Certified bond orders and spin densities of the anion of triafulvalene in the Pariser–Parr–Pople model

The neutral parent is C₆H₄, with the SMILES C1=CC1=C1C=C1. Its six carbons, numbered in that order, have one π orbital each, and the seven bonds are 1–2–3–4–5–6, 1–3 and 4–6. The Hamiltonian is H = −Σ tᵢⱼhᵢⱼ + U Σ nᵢ↑nᵢ↓ + Σ Vᵢⱼ(nᵢ − 1)(nⱼ − 1), where hᵢⱼ = Σσ (c†ᵢσ cⱼσ + h.c.) hops along a bond. The hopping tᵢⱼ is 2.6 eV on 1–2, 3–4 and 5–6, and 2.2 eV on the other bonds, with U = 8 eV. The geometry is idealized as flat, with bonds of 1.4 Å, regular rings and radial bonds from the rings; 1–3–4–6 is trans. The last sum has each pair of atoms once. At r Å apart, Vᵢⱼ is the screened form U/(2√(1 + 0.6117r²)) rounded to 0.01 eV, which at the shortest distances gives 2.70 eV at 1.40 Å, 1.71 eV at 2.70 Å and 1.27 eV at 3.82 Å.

Consider the lowest state of this finite lattice model with seven π electrons and total spin S = Sᶻ = 1/2, or the equal mixture if there are several. We bound its expectation values of 10 local operators X, such as h₃₄, Sᶻ₁, n₁↑n₁↓ and S₃·S₄. A bond's order is ⟨hᵢⱼ⟩/2.

Bounds are rounded outwards (lower ones down, upper ones up). Ratios and percentages come from the printed numbers.

The Hückel levels are −5.711, −4.055, 0.511, 2.600 (twice) and 4.055 eV, so seven free electrons leave an open shell, with one in the two orbitals at 2.600 eV. A Lanczos vector of spin 1/2 over 300 determinants shows that the lowest doublet has ⟨H⟩ ≤ −3.8303 eV, against −2.9359 eV for the best determinant found, a correlation energy of 0.8944 eV. So that doublet's ⟨X⟩ lies between the least and greatest values over all moments that obey its ceiling on ⟨H⟩, make ⟨A†B⟩ a positive semidefinite matrix, and have ⟨A†Z⟩ = 0 for Z = Σnᵢ − 7 and the total Sᶻ − 1/2 and S⁺. They are also invariant under the four permutations of the atoms that preserve H. A and B run over 1, cᵢσ, nᵢ, nᵢ↑nᵢ↓, cᵢ↑cᵢ↓ and the spins Sᵢ and the families below, together with adjoints, spin-rotated images and i ↔ j.

level | added | moments | ⟨H⟩ ≥ | room under the ceiling | room/correlation energy | seconds for all X
1 | nᵢ↓cᵢ↑ on the 6 atoms | 100 | −5.8063 | 1.9760 | 221% | 3.0
2 | c†c and cc on all 15 pairs (the D, Q and G conditions); Sᶻᵢcⱼ↑ + S⁻ᵢcⱼ↓ on the 7 bonds | 409 | −4.0744 | 0.2441 | 27% | 31
3 | nᵢcⱼ↑ on the 7 bonds; c†ⱼ↓cᵢ↑cᵢ↓ on the 7 bonds; Sᶻᵢcₖ↑ + S⁻ᵢcₖ↓ on the 4 pairs i, k two bonds apart | 796 | −3.8812 | 0.0509 | 5.7% | 94
4 | stationarity conditions, ⟨[H, A†B]⟩ = 0, true of any eigenstate, for A and B of the form cᵢ↑ or nᵢ↓cᵢ↑ | 810 | −3.8805 | 0.0502 | 5.6% | 98

Each end of each interval on ⟨X⟩ has its own verified certificate.

X | level 1 | level 2 | level 3 | level 4 | symmetry-averaged trial state
h₁₂ | [0.23, 1.72] | [0.85, 1.32] | [1.049, 1.261] | [1.065, 1.249] | 1.199
h₁₃ | [0.15, 1.07] | [0.41, 0.70] | [0.479, 0.602] | [0.505, 0.585] | 0.525
h₃₄ | [0.14, 1.94] | [1.09, 1.68] | [1.329, 1.586] | [1.378, 1.536] | 1.491
h₃₄ − h₁₃ | [−0.66, 1.70] | [0.45, 1.24] | [0.749, 1.091] | [0.808, 1.023] | 0.966
Sᶻ₁ | [−0.05, 0.24] | [0.090, 0.153] | [0.1188, 0.1372] | [0.1202, 0.1353] | 0.1310
Sᶻ₃ | [−0.22, 0.34] | [−0.055, 0.070] | [−0.025, 0.013] | [−0.021, 0.010] | −0.012
n₁↑n₁↓ | [0.06, 0.36] | [0.185, 0.289] | [0.220, 0.270] | [0.229, 0.263] | 0.249
n₃↑n₃↓ | [0.03, 0.54] | [0.171, 0.345] | [0.232, 0.315] | [0.253, 0.296] | 0.276
S₁·S₃ | [−0.55, 0.55] | [−0.100, 0.024] | [−0.047, 0.000] | [−0.046, −0.002] | −0.020
S₃·S₄ | [−0.71, 0.71] | [−0.47, −0.20] | [−0.398, −0.274] | [−0.370, −0.296] | −0.340

Level 2 proves that bond 3–4 has a higher order than 1–3. No level proves that the spin density on atom 3 is negative, as in the trial state. Subtracting level 4's intervals of h₃₄ and h₁₃ would give [0.793, 1.031], 1.11 times as wide as bounding the difference itself. Stationarity narrows the intervals by 6% for S₁·S₃ up to 48% for n₃↑n₃↓.

A worse trial state raises the ceiling. At level 3 the interval for h₁₃ then grows like this:

ceiling raised by | room | interval | width/√room
0 | 0.0509 | [0.479, 0.602] | 0.55
0.05 | 0.1009 | [0.454, 0.629] | 0.55
0.2 | 0.2509 | [0.403, 0.690] | 0.57
0.8 | 0.8509 | [0.275, 0.867] | 0.64

From the first row to the third, the width goes as the room to the power 0.53, near the ½ expected if the least energy at fixed ⟨X⟩ is quadratic in ⟨X⟩.